The order of the levels of the Haken exciton potential

In the continuum in three dimensions, H = −½∇² + V(r) in atomic units, with V(r) = −(1 + 2(e^(−0.5r) + e^(−r)))/r. A level's label starts with its number of radial nodes plus ℓ + 1. In what order do the lowest levels come, and how short a proof does each step have?

Bounds are rounded outwards (lower ones down, upper ones up), and each staircase's heights away from the curve that it bounds, sometimes with an extra margin. Gaps between levels come from the printed numbers.

At a fixed energy ε, w = √r times the radial function obeys w″ = Qw in the variable ln r, with Q = (ℓ + ½)² + 2r²(V − ε). By Sturm's theorem its zeros count the sector's levels below ε, and raising Q can only remove zeros. So a staircase above Q can prove that one level is below ε, and a staircase below Q that the next is above. The table lists consecutive levels from a validated integration, with the running number of states, not counting spin. It then gives the gap to the next level, between the middles of their intervals and relative to the lower one's binding energy, a separating ε, and the fewest steps found for the two staircases, with at most 60 each and round radii.

level | E between | states | gap | ε | steps
1s | −9.838 and −9.837 | 1 | 88% | −4 | 5 + 4
2s | −1.212 and −1.211 | 2 | 10% | – | none found
2p | −1.086 and −1.085 | 5 | 81% | −0.6 | 7 + 6
3s | −0.2103 and −0.2102 | 6 | 20% | −0.18 | 44 + 55
3p | −0.1676 and −0.1675 | 9 | 46% | −0.11 | 10 + 6
3d | −0.08965 and −0.08964 | 14 | 20% | −0.081 | 16 + 34
4s | −0.07162 and −0.07161 | 15 | 16% | −0.066 | 53 + 29
4p | −0.06050 and −0.06049 | 18 | 30% | −0.048 | 13 + 10
4d | −0.04217 and −0.04216 | 23 | – | – | –

Three of these pairs of staircases are written out below. On a step of height ±k², let a be k times its length in ln r. Then y = w′/w becomes k(y + k tanh a)/(k + y tanh a) for +k², and k(y − k tan a)/(k + y tan a) for −k². A finite first step starts w at y = k, and the last step adds a zero if it's entered with y < −k. A wall is an infinitely high step, which starts w at zero or ends the count. Each row gives the radius where a step ends, its height (proved in interval arithmetic), a, the new y and the zeros so far. The proof itself uses unrounded a and y.

For 2p < −0.6, Q = 2.25 − 2r + 1.2r² − 4r e^(−0.5r) − 4r e^(−r), and a staircase above Q must give at least one zero:
r | height | a | y | zeros
0.27 | 2.26 | – | 1.503 | 0
0.48 | 0.03 | 0.09966 | 0.8166 | 0
0.71 | −1.13 | 0.4161 | 0.2589 | 0
1.65 | −1.94 | 1.175 | −2.126 | 0
2.25 | −0.04 | 0.06203 | −6.292 | 0
4 | 11 | 1.908 | 3.824 | 1
∞ | wall | – | – | 1

For 3s > −0.6, Q = 0.25 − 2r + 1.2r² − 4r e^(−0.5r) − 4r e^(−r), and a staircase below Q must give at most two zeros:
r | height | a | y | zeros
0.017 | 0.08 | – | 0.2828 | 0
0.047 | −0.21 | 0.4660 | 0.03995 | 0
0.093 | −0.62 | 0.5374 | −0.4166 | 0
0.185 | −1.37 | 0.8050 | −2.594 | 0
3 | −4.51 | 5.917 | −1.211 | 2
∞ | 1.77 | – | k ≈ 1.330 | 2

For 3p < −0.11, Q = 2.25 − 2r + 0.22r² − 4r e^(−0.5r) − 4r e^(−r), and a staircase above Q must give at least two zeros:
r | height | a | y | zeros
0.245 | 2.26 | – | 1.503 | 0
0.43 | 0.14 | 0.2105 | 0.8623 | 0
0.61 | −1.07 | 0.3617 | 0.3580 | 0
0.86 | −2.01 | 0.4870 | −0.3464 | 0
1.35 | −3 | 0.7810 | −2.573 | 0
4.8 | −4.18 | 2.593 | −0.7494 | 1
6.3 | −2.74 | 0.4501 | −1.983 | 1
8.5 | 0.66 | 0.2433 | −4.286 | 1
13 | 13.36 | 1.553 | 13.11 | 2
∞ | wall | – | – | 2

For 3d > −0.11, Q = 6.25 − 2r + 0.22r² − 4r e^(−0.5r) − 4r e^(−r), and a staircase below Q must give no zeros:
r | height | a | y | zeros
0.74 | 1.43 | – | 1.196 | 0
1.15 | 0.19 | 0.1922 | 0.8407 | 0
1.6 | −0.56 | 0.2471 | 0.5080 | 0
5.3 | −1.08 | 1.245 | −1.049 | 0
8.2 | 0.22 | 0.2047 | −1.740 | 0
∞ | 4.09 | – | k ≈ 2.022 | 0

For 4p < −0.048, Q = 2.25 − 2r + 0.096r² − 4r e^(−0.5r) − 4r e^(−r), and a staircase above Q must give at least three zeros:
r | height | a | y | zeros
0.21 | 2.26 | – | 1.503 | 0
0.36 | 0.4 | 0.3409 | 0.9610 | 0
0.52 | −0.66 | 0.2987 | 0.5210 | 0
0.69 | −1.6 | 0.3578 | 0.04169 | 0
0.93 | −2.42 | 0.4643 | −0.7277 | 0
2.15 | −3.33 | 1.529 | 5.193 | 1
3.2 | −5.54 | 0.9360 | 0.4997 | 1
6.9 | −6.27 | 1.924 | 15.90 | 2
12.5 | −7.84 | 1.664 | −0.7669 | 2
15.5 | −5.71 | 0.5140 | −2.585 | 2
19.5 | −0.25 | 0.1148 | −6.539 | 2
30 | 28.66 | 2.306 | 6.537 | 3
∞ | wall | – | – | 3

For 4d > −0.048, Q = 6.25 − 2r + 0.096r² − 4r e^(−0.5r) − 4r e^(−r), and a staircase below Q must give at most one zero:
r | height | a | y | zeros
0.75 | 1.32 | – | 1.149 | 0
1.15 | 0.03 | 0.07404 | 0.7796 | 0
1.65 | −0.95 | 0.3519 | 0.3260 | 0
2.2 | −1.59 | 0.3628 | −0.1390 | 0
3.1 | −2.22 | 0.5110 | −1.028 | 0
4.4 | −2.86 | 0.5922 | −3.665 | 0
14.5 | −4.43 | 2.510 | −0.9346 | 1
18 | −2.61 | 0.3493 | −1.930 | 1
22.5 | 1.34 | 0.2583 | −2.829 | 1
∞ | 9.84 | – | k ≈ 3.137 | 1